A ground-state bootstrap for a spin-½ chain with XZ, YY and ZX terms

Each site n ∈ ℤ has a spin ½, with Pauli matrices Xₙ, Yₙ, Zₙ, and

H = Σₙ [XₙZₙ₊₁ + 0.5 YₙYₙ₊₁ − 1.5 ZₙXₙ₊₁].

Without a trial state, bound ⟨YₙYₙ₊₁⟩ and the energy per site, e, in every translation-invariant ground state.

Bounds are rounded outwards (lower ones down, upper ones up). Widths and percentages come from the printed bounds.

A ground state is stationary and no local operator A can lower its energy, so ⟨[H, A]⟩ = 0 and ⟨A†[H, A]⟩ ≥ 0. Here

[H, Xₙ] = 2i(Xₙ₋₁Yₙ − 0.5Yₙ₋₁Zₙ − 1.5YₙXₙ₊₁ − 0.5ZₙYₙ₊₁),
[H, Yₙ] = 2i(−Xₙ₋₁Xₙ − 1.5Zₙ₋₁Zₙ + 1.5XₙXₙ₊₁ + ZₙZₙ₊₁),
[H, Zₙ] = 2i(0.5Yₙ₋₁Xₙ + 1.5Zₙ₋₁Yₙ + 0.5XₙYₙ₊₁ − YₙZₙ₊₁).

A semidefinite program over locally translation-invariant density matrices on three spins gives only ⟨YₙYₙ₊₁⟩ ≥ −1. Each line adds one equation, or the real part of one inequality, rescaled and with its strings translated to the origin. It was picked for its gain and brevity, from up to 12 violated ones tried at that step. Its value at the previous optimum and the program's new bound follow. Any last steps that gained almost nothing are left out.
- A = Y₁ − 2Y₂ − 2iZ₁Z₂: ⟨24X₁Z₂ − 10Y₁Y₂ − 31Z₁X₂ − 14Z₁Z₃⟩ ≤ −16 (was 10.00), and now ⟨YₙYₙ₊₁⟩ ≥ −0.866.

Starting afresh from ⟨YₙYₙ₊₁⟩ ≤ 1:
- A = 2X₂ − iX₁Y₂ + iY₁Z₂: ⟨11X₁Z₂ + 8Y₁Y₂ − 3Z₁X₂ − 4X₁X₃ + 2Y₁Y₃ + 2Z₁Z₃⟩ ≤ −6 (was 10.00), and now ⟨YₙYₙ₊₁⟩ ≤ 0.202.
- A = 2Z₂ − iY₁X₂ − iZ₁Y₂: ⟨2X₁Z₂ − 9Y₁Y₂ + 16Z₁X₂ − 3X₁X₃ − 2Y₁Y₃ + Z₁Z₃⟩ ≥ 8 (was −10.08), and now ⟨YₙYₙ₊₁⟩ ≤ 0.016.
- A = Z₁ + 2X₂ − 2iX₁Y₂: ⟨38X₁Z₂ + 26Y₁Y₂ − 11Z₁X₂ − 24X₁X₃ + 4Y₁Y₃⟩ ≤ −20 (was −10.36), and now ⟨YₙYₙ₊₁⟩ ≤ −0.079.
- A = 2Z₁ + X₂ + 2iY₁Z₂: ⟨38X₁Z₂ + 26Y₁Y₂ − 11Z₁X₂ + 4Y₁Y₃ − 24Z₁Z₃⟩ ≤ −20 (was −16.92), and now ⟨YₙYₙ₊₁⟩ ≤ −0.086.

Starting afresh from e ≤ 1.536:
- A = 2Y₁ − 2iX₁X₂ − iZ₁Z₂: ⟨24X₁Z₂ − 9Y₁Y₂ − 31Z₁X₂ − 8X₁X₃ − 4Y₁Y₃ − 6Z₁Z₃⟩ ≤ −16 (was 50.92), and now e ≤ 0.188.
- A = 2Z₁ − iX₁Y₂ + iY₁Z₂: ⟨11X₁Z₂ + 8Y₁Y₂ − 3Z₁X₂ + 2X₁X₃ + 2Y₁Y₃ − 4Z₁Z₃⟩ ≤ −6 (was 11.97), and now e ≤ −0.490.
- A = 2X₁ + iY₁X₂ + iZ₁Y₂: ⟨2X₁Z₂ − 9Y₁Y₂ + 16Z₁X₂ + X₁X₃ − 2Y₁Y₃ − 3Z₁Z₃⟩ ≥ 8 (was −4.41), and now e ≤ −0.767.

The state may be averaged over complex conjugation and over the Pauli strings that commute with H, which settles many equations. With the remaining ones that fit the window (for single strings A within it), and the inequalities of all A on k adjacent spins, the bounds are as follows. Widths are those of e, relative to the estimate |e| ≈ 1.81367 from the trial state below.

spins | k | equations | ⟨YₙYₙ₊₁⟩ | e | width / |e| | time
3 | 2 | 0 | −0.784 to −0.202 | −2.036 to −1.004 | 57% | 0.06 s
4 | 3 | 6 | −0.599 to −0.333 | −2.036 to −1.433 | 33% | 0.1 s
5 | 4 | 18 | −0.533 to −0.415 | −1.908 to −1.573 | 18% | 3 s
6 | 4 | 96 | −0.533 to −0.431 | −1.908 to −1.660 | 14% | 6 s

A matrix-product state of bond dimension 32 has ⟨YₙYₙ₊₁⟩ = −0.4820 and proves e ≤ −1.81367. On six spins:

conditions | ⟨YₙYₙ₊₁⟩
equations only | −0.740 to 0.918
equations, k = 1 | −0.740 to 0.524
equations, k = 2 | −0.581 to −0.242
equations, k = 3 | −0.533 to −0.397
equations, k = 4 | −0.533 to −0.431
e ≤ −1.81367 only | −0.680 to −0.349
equations, k = 4, e ≤ −1.81367 | −0.525 to −0.452

The interval from commutators, of width 0.102, is 3.2 times narrower than the one from the trial energy, of width 0.331. On six spins positivity alone gives e ≥ −1.908, and commutators add nothing to these digits. Without a trial state, the best bounds are −0.533 ≤ ⟨YₙYₙ₊₁⟩ ≤ −0.431 and −1.908 ≤ e ≤ −1.660. They come from the first table's row for six spins. The programs' certificates are not printed.